An entropy bound for a polygonal well

(a) A particle in the plane has H = −∇² + N² (ħ²/2m = 1), where N = max[|−3y|, |3x − 3y|, |x + 2y|]. Enclose its lowest energy E₀.
(b) As in (a), with N = max[|y − 4x|, |−3y|, |3x − 3y|].
(c) As in (a), with N = max[|y − 6x|, |−3y|, |3x − 3y|].

Bounds are rounded outwards (lower ones down, upper ones up). Percentage gaps come from the rounded numbers as printed.

(a) Cut the polygon N ≤ 1 into triangles from the origin, which come in opposite pairs. Half of the polygon's sides are
  −3y = 1 from (−1/3, −1/3) to (0, −1/3): area 1/18, |∇N|² = 9
  3x − 3y = 1 from (0, −1/3) to (5/9, 2/9): area 5/54, |∇N|² = 18
  x + 2y = 1 from (5/9, 2/9) to (1/3, 1/3): area 1/18, |∇N|² = 5
So its area is A = 2(1/18 + 5/54 + 1/18) = 11/27, and |∇N|² has the mean μ = 2(1/2 + 5/3 + 5/18)/(11/27) = 12.

The logarithmic Sobolev inequality and Gibbs's principle give βE₀ ≥ 2 + ln(πβ/Z) for every β > 0, where Z = ∫exp(−βN²) = A/β. The best β makes the right side 2. The logarithmic Sobolev bound is E₀ ≥ 2√(π/A) = 2√(27π/11) = 6√33·√π/11 > 5.55.

A maximum exceeds an average, so N² ≥ (1/3)(−3y)² + (2/3)(3x − 3y)² = 6x² − 12xy + 9y². With that oscillator's matrix M, E₀ ≥ √(tr M + 2√det M) = √(15 + 2√18) = √(15 + 6√2) > 4.84, which is worse.

The state exp(−aN²/2) has the energy μa + 1/a. The best width of the trial state gives E₀ ≤ 2√μ = 2√12 = 4√3 < 6.93.

So 5.55 ≤ E₀ ≤ 6.93, a gap of 20% of the upper bound. A grid gives about 6.03 (uncertified).

(b) Half of the polygon's sides are
  y − 4x = 1 from (−2/9, 1/9) to (−1/3, −1/3): area 1/18, |∇N|² = 17
  −3y = 1 from (−1/3, −1/3) to (0, −1/3): area 1/18, |∇N|² = 9
  3x − 3y = 1 from (0, −1/3) to (2/9, −1/9): area 1/27, |∇N|² = 18
So its area is A = 2(1/18 + 1/18 + 1/27) = 8/27, and |∇N|² has the mean μ = 2(17/18 + 1/2 + 2/3)/(8/27) = 57/4.

The logarithmic Sobolev bound is E₀ ≥ 2√(π/A) = 2√(27π/8) = 3√6·√π/2 > 6.51.

A maximum exceeds an average, so N² ≥ (1/2)(y − 4x)² + (1/4)(−3y)² + (1/4)(3x − 3y)² = 41x²/4 − 17xy/2 + 5y². With that oscillator's matrix M, E₀ ≥ √(tr M + 2√det M) = √(61/4 + 2√(531/16)) = √(61/4 + 3√59/2) > 5.17, which is worse.

The best width of the trial state gives E₀ ≤ 2√μ = 2√(57/4) = √57 < 7.55.

So 6.51 ≤ E₀ ≤ 7.55, a gap of 14% of the upper bound. A grid gives about 6.82 (uncertified).

(c) Half of the polygon's sides are
  y − 6x = 1 from (−2/15, 1/5) to (−2/9, −1/3): area 2/45, |∇N|² = 37
  −3y = 1 from (−2/9, −1/3) to (0, −1/3): area 1/27, |∇N|² = 9
  3x − 3y = 1 from (0, −1/3) to (2/15, −1/5): area 1/45, |∇N|² = 18
So its area is A = 2(2/45 + 1/27 + 1/45) = 28/135, and |∇N|² has the mean μ = 2(74/45 + 1/3 + 2/5)/(28/135) = 321/14.

The logarithmic Sobolev bound is E₀ ≥ 2√(π/A) = 2√(135π/28) = 3√105·√π/7 > 7.78.

A maximum exceeds an average, so N² ≥ (3/4)(y − 6x)² + (1/8)(−3y)² + (1/8)(3x − 3y)² = 225x²/8 − 45xy/4 + 3y². With that oscillator's matrix M, E₀ ≥ √(tr M + 2√det M) = √(249/8 + 2√(3375/64)) > 6.75, which is worse.

The best width of the trial state gives E₀ ≤ 2√μ = 2√(321/14) = √4494/7 < 9.58.

So 7.78 ≤ E₀ ≤ 9.58, a gap of 19% of the upper bound. A grid gives about 8.46 (uncertified).